Checking a proposed bound for nine Pauli strings on five qubits

Each site has a spin ½ with Pauli matrices X, Y, Z, and a string is a product of these. A bound on the lowest eigenvalue E₀ is claimed by adding the numbered lines. Is the proof sound, and is the claim true?
  (a) H = −Z₁ − 3Z₅ − Y₁X₂ + 3X₁Y₄ − 3X₁X₅ − X₂X₃ − 3X₂Z₅ − Z₁X₂Y₃ − 2X₁X₄Y₅
    (1) −Z₁ − Y₁X₂ + 3X₁Y₄ ≥ −√11, as these anticommute
    (2) −X₂X₃ − Z₁X₂Y₃ ≥ −√2, as these anticommute
    (3) −3X₁X₅ − 3Z₅ − 2X₁X₄Y₅ ≥ −√22, as these anticommute
    (4) −3X₂Z₅ ≥ −3
    Claim: E₀ ≥ −3 − √2 − √11 − √22
  (b) H = −Z₁ + Z₅ − 2Y₁X₂ + X₁Y₄ + 2X₁X₅ + 2X₂X₃ − X₂Z₅ + 2Z₁X₂Y₃ + 2X₁X₄Y₅
    (1) X₁Y₄ ≥ −1
    (2) −Z₁ − 2Y₁X₂ + 2Z₁X₂Y₃ + 2X₁X₅ + 2X₁X₄Y₅ ≥ −√17, as these anticommute
    (3) 2X₂X₃ ≥ −2
    (4) Z₅ ≥ −1
    (5) −X₂Z₅ ≥ −1
    Claim: E₀ ≥ −5 − √17
  (c) H = Z₁ − Z₅ − Y₁X₂ + X₁Y₄ + X₁X₅ − X₂X₃ − X₂Z₅ − Z₁X₂Y₃ + X₁X₄Y₅
    (1) Z₁ − Y₁X₂ + X₁Y₄ + X₁X₄Y₅ ≥ −1, as when one string is ±1 the rest have mean 0
    (2) −X₂X₃ − Z₁X₂Y₃ ≥ −√2, as these anticommute
    (3) X₁X₅ − Z₅ ≥ −1, as when one string is ±1 the rest have mean 0
    (4) −X₂Z₅ ≥ −1
    Claim: E₀ ≥ −3 − √2

Proved bounds are rounded outwards (lower ones down, upper ones up). Percentages come from the rounded numbers as printed.

(a) Line by line:
(1) (−Z₁ − Y₁X₂ + 3X₁Y₄)² = 11, so the minimum is −√11.
(2) (−X₂X₃ − Z₁X₂Y₃)² = 2, so the minimum is −√2.
(3) (−3X₁X₅ − 3Z₅ − 2X₁X₄Y₅)² = 22, so the minimum is −√22.
(4) (−3X₂Z₅)² = 9, so the minimum is −3.
The left sides add up to H. So the proof is sound, and E₀ ≥ −3 − √2 − √11 − √22 ≥ −12.4213.

For an upper bound, take these blocks side by side (unnormalized, with Z = 1 on ↑):
  6|↑↑↑⟩ + (−1 + 2i)|↑↓↑⟩ − i|↑↓↓⟩ + (−1 + i)|↓↑↑⟩ + |↓↑↓⟩ − 4i|↓↓↑⟩ + i|↓↓↓⟩ on sites 1, 4 and 5, with ⟨Y₁⟩ = 10/31, ⟨Z₁⟩ = 11/31, ⟨Z₅⟩ = 28/31, ⟨X₁Y₄⟩ = −26/31, ⟨X₁X₅⟩ = 12/31, ⟨X₁X₄Y₅⟩ = 5/31
  3|↑↑⟩ + (3 + i)|↑↓⟩ + 3|↓↑⟩ + (3 + i)|↓↓⟩ on sites 2 and 3, with ⟨X₂⟩ = 1, ⟨X₂X₃⟩ = 18/19, ⟨X₂Y₃⟩ = 6/19
A term's mean is the product of its parts' means in the blocks. This gives ⟨H⟩ = −11/31 − 3·(28/31) − 10/31 + 3·(−26/31) − 3·(12/31) − 18/19 − 3·(28/31) − (11/31)·(6/19) − 2·(5/31) = −6571/589 ≤ −11.1561.

Hence −12.4213 ≤ E₀ ≤ −11.1561, a gap of 11% of the trial energy's depth below the spectrum's mean (at 0). Numerically (uncertified) E₀ ≈ −11.3075, so the lower bound has 88% of the slack.

(b) Line by line:
(1) (X₁Y₄)² = 1, so the minimum is −1.
(2) Z₁ and Z₁X₂Y₃ commute, and leave the cross term 2(−Z₁)(2Z₁X₂Y₃) = −4X₂Y₃. The square is 17 − 4X₂Y₃, so the minimum is −√21, not −√17.
(3) (2X₂X₃)² = 4, so the minimum is −2.
(4) (Z₅)² = 1, so the minimum is −1.
(5) (−X₂Z₅)² = 1, so the minimum is −1.
The left sides add up to H. With line (2) corrected, the argument proves only E₀ ≥ −1 − √21 − 2 − 1 − 1 = −5 − √21 ≥ −9.5826, against the claimed −5 − √17 ≈ −9.1231.

For an upper bound, take these blocks side by side:
  (1 − i)|↑↑↑⟩ + (−2 − 5i)|↑↑↓⟩ + 6|↑↓↓⟩ + 2i|↓↑↑⟩ + (−2 + 2i)|↓↑↓⟩ + (−1 − 2i)|↓↓↓⟩ on sites 1, 4 and 5, with ⟨Y₁⟩ = −4/7, ⟨Z₁⟩ = 25/42, ⟨Z₅⟩ = −6/7, ⟨X₁Y₄⟩ = −13/42, ⟨X₁X₅⟩ = −1/3, ⟨X₁X₄Y₅⟩ = −5/14
  2|↑↑⟩ + (2 + i)|↑↓⟩ − 2|↓↑⟩ + (−2 − i)|↓↓⟩ on sites 2 and 3, with ⟨X₂⟩ = −1, ⟨X₂X₃⟩ = −8/9, ⟨X₂Y₃⟩ = −4/9
This gives ⟨H⟩ = −25/42 − 6/7 − 2·(−4/7)·(−1) − 13/42 + 2·(−1/3) + 2·(−8/9) − (−1)·(−6/7) + 2·(25/42)·(−4/9) + 2·(−5/14) = −1408/189 ≤ −7.4497. That does not contradict the claim.

On any set of mutually anticommuting strings P, Σ⟨P⟩² ≤ 1, because the operator Σ⟨P⟩P has the mean Σ⟨P⟩² and squares to that same number. These inequalities can be added with weights. The weighted sets
  4 × {X₂X₃, Z₁X₂Y₃}
  1 × {Z₁, Y₁X₂, X₁Y₄, X₁X₄Y₅}
  2 × {Z₁, Y₁X₂, X₁X₅, X₁X₄Y₅}
  2 × {Y₁X₂, X₁Y₄, Z₁X₂Y₃, X₁X₄Y₅}
  2 × {X₁X₅, X₂Z₅, X₁X₄Y₅}
  2 × {Z₅, X₁X₅, X₁X₄Y₅}
add up to 3⟨Z₁⟩² + 2⟨Z₅⟩² + 5⟨Y₁X₂⟩² + 3⟨X₁Y₄⟩² + 6⟨X₁X₅⟩² + 4⟨X₂X₃⟩² + 2⟨X₂Z₅⟩² + 6⟨Z₁X₂Y₃⟩² + 9⟨X₁X₄Y₅⟩² ≤ 13. By Cauchy–Schwarz, with each squared coupling divided by its coefficient in that sum,
  ⟨H⟩² ≤ 13·(1/3 + 1/2 + 4/5 + 1/3 + 4/6 + 4/4 + 1/2 + 4/6 + 4/9) = 3068/45,
so E₀ ≥ −8.2570. The claim is true, though its proof was not sound.

Hence −8.2570 ≤ E₀ ≤ −7.4497, a gap of 11% of the trial energy's depth below the spectrum's mean (at 0). Numerically E₀ ≈ −7.7635, so the lower bound has 61% of the slack.

(c) Line by line:
(1) (Z₁ − Y₁X₂ + X₁Y₄ + X₁X₄Y₅)² = 4, so the minimum is −2, not −1. It is reached where no one string is ±1.
(2) (−X₂X₃ − Z₁X₂Y₃)² = 2, so the minimum is −√2.
(3) (X₁X₅ − Z₅)² = 2, so the minimum is −√2, not −1. It is reached where no one string is ±1.
(4) (−X₂Z₅)² = 1, so the minimum is −1.
The left sides add up to H. With lines (1) and (3) corrected, the argument proves only E₀ ≥ −2 − √2 − √2 − 1 = −3 − 2√2 ≥ −5.8285, against the claimed −3 − √2 ≈ −4.4142.

For an upper bound, take these blocks side by side:
  3i|↑↑↑⟩ − i|↑↑↓⟩ − i|↑↓↑⟩ − |↑↓↓⟩ − 3|↓↑↑⟩ − i|↓↑↓⟩ + 7|↓↓↑⟩ on sites 1, 4 and 5, with ⟨Y₁⟩ = 32/71, ⟨Z₁⟩ = −47/71, ⟨Z₅⟩ = 65/71, ⟨X₁Y₄⟩ = −38/71, ⟨X₁X₅⟩ = −20/71, ⟨X₁X₄Y₅⟩ = −14/71
  5|↑↑⟩ + (4 − 3i)|↑↓⟩ + 5|↓↑⟩ + (4 − 3i)|↓↓⟩ on sites 2 and 3, with ⟨X₂⟩ = 1, ⟨X₂X₃⟩ = 4/5, ⟨X₂Y₃⟩ = −3/5
This gives ⟨H⟩ = −47/71 − 65/71 − 32/71 − 38/71 − 20/71 − 4/5 − 65/71 − (−47/71)·(−3/5) − 14/71 = −366/71 ≤ −5.1549. That is below the claimed bound, so the claim is false.

Hence −5.8285 ≤ E₀ ≤ −5.1549, a gap of 13% of the trial energy's depth below the spectrum's mean (at 0). Numerically E₀ ≈ −5.2669, so the lower bound has 83% of the slack.